11 repelling beads joined by 22 springs into a circulant graph

Classical beads a to k move in a plane. Each of the springs ab, ac, ad, ak, bc, bj, bk, cd, ce, de, df, ef, eg, fg, fh, gh, gi, hi, hj, ij, ik, jk has the energy r²/2, and each of the 55 pairs of beads adds 1/r², r being their distance. Springs can cross. Enclose the lowest energy E₀.

Bounds are rounded outwards (lower ones down, upper ones up), the best c down, and energies in other dimensions up. Unless stated otherwise, gaps come from the printed bounds.

For any w > 0, 1/r² ≥ m(w) − wr²/2 with m = √(2w), and equality at w = 2/r⁴. Giving each pair a weight w leaves Σ m(w) plus a quadratic form in the positions, with the matrix Ω = L − L(w), where L is the springs' graph Laplacian and L(w) that of the weights. So Ω ⪰ 0 proves E₀ ≥ Σ m(w).

Equal weights. The degrees are 4, 4, 4, 4, 4, 4, 4, 4, 4, 4, 4, and det(λ − L) = λ(λ⁵ − 22λ⁴ + 187λ³ − 759λ² + 1441λ − 979)². Its lowest nonzero root, 1.4867, must cover the eigenvalue 11w of L(w), so w = 0.1351 (rounded down) and E₀ ≥ 28.58.

Paths. There are 22, 22, 11 pairs at graph distances D = 1, 2, 3. Try w = c/D⁴. By Cauchy–Schwarz a pair's r² is at most D times the sum of r² along a shortest path, so it loads each spring there by c/D³, shared equally among such paths. The loads, divided by c, are
ad ak bc bj ce df eg fh gi hj ik: 1 + 3/8 + (9/4)/27 = 1.4583
ab ac bk cd de ef fg gh hi ij jk: 1 + 1/8 + (3/4)/27 = 1.1528
Loads up to 1 keep Ω ⪰ 0, so c ≈ 0.6857. The unrounded c gives m ≈ 1.1711, 0.2928, 0.1301 and E₀ ≥ 33.63. Testing Ω directly allows c = 0.7888, for 36.07.

Free weights. E is convex in the Gram matrix of the beads, so its minimum in 10 dimensions is easy to find, and its unrounded distances give the best w, here rounded down.
pairs | D | r | w | m | r in 2D
ab ac bk cd de ef fg gh hi ij jk | 1 | 1.216 | 0.913 | 1.3513 | 0.97–1.18
ad ak bc bj ce df eg fh gi hj ik | 1 | 1.404 | 0.514 | 1.0139 | 1.25–1.96
ae aj bd bi cf ck dg eh fi gj hk | 2 | 2.125 | 0.098 | 0.4427 | 1.39–2.66
af ai be bh cg cj dh dk ei fj gk | 2 | 2.377 | 0.0626 | 0.3538 | 2.04–3.24
ag ah bf bg ch ci di dj ej ek fk | 3 | 2.629 | 0.0418 | 0.2891 | 2.11–3.55
Ω has the diagonal 0.741, 0.741, 0.741, 0.741, 0.741, 0.741, 0.741, 0.741, 0.741, 0.741, 0.741, and exact elimination finds only the positive pivots 0.741, 0.731, 0.394, 0.386, 0.204, 0.195, 0.007, 0.007, 0.005, 0.003. So E₀ ≥ 37.95. Weights of 14 digits (<0.01 s) give 37.97, and with the best of 150 descents in 2D,
37.97 ≤ E₀ ≤ 41.06.

Relative to the upper bound, the gap is 30% with equal weights, 18% with paths, 12% with the best c and 7.5% with free weights. The relaxed optimum spans 4 dimensions (numerically), with Σx² = 8.91, 8.91, 1.35, 1.35 along its principal axes. The trial has Σx² = 13.3, 11.5. Of the gap, from unrounded values, 10.1% is the quadratic form Ω, and the tangents lose 89.9%, led by the rows of ad (34.6%), ab (27.6%) and af (11.0%). The best energies found in 1D (71.76) and in 3D (38.56) obey the same bound.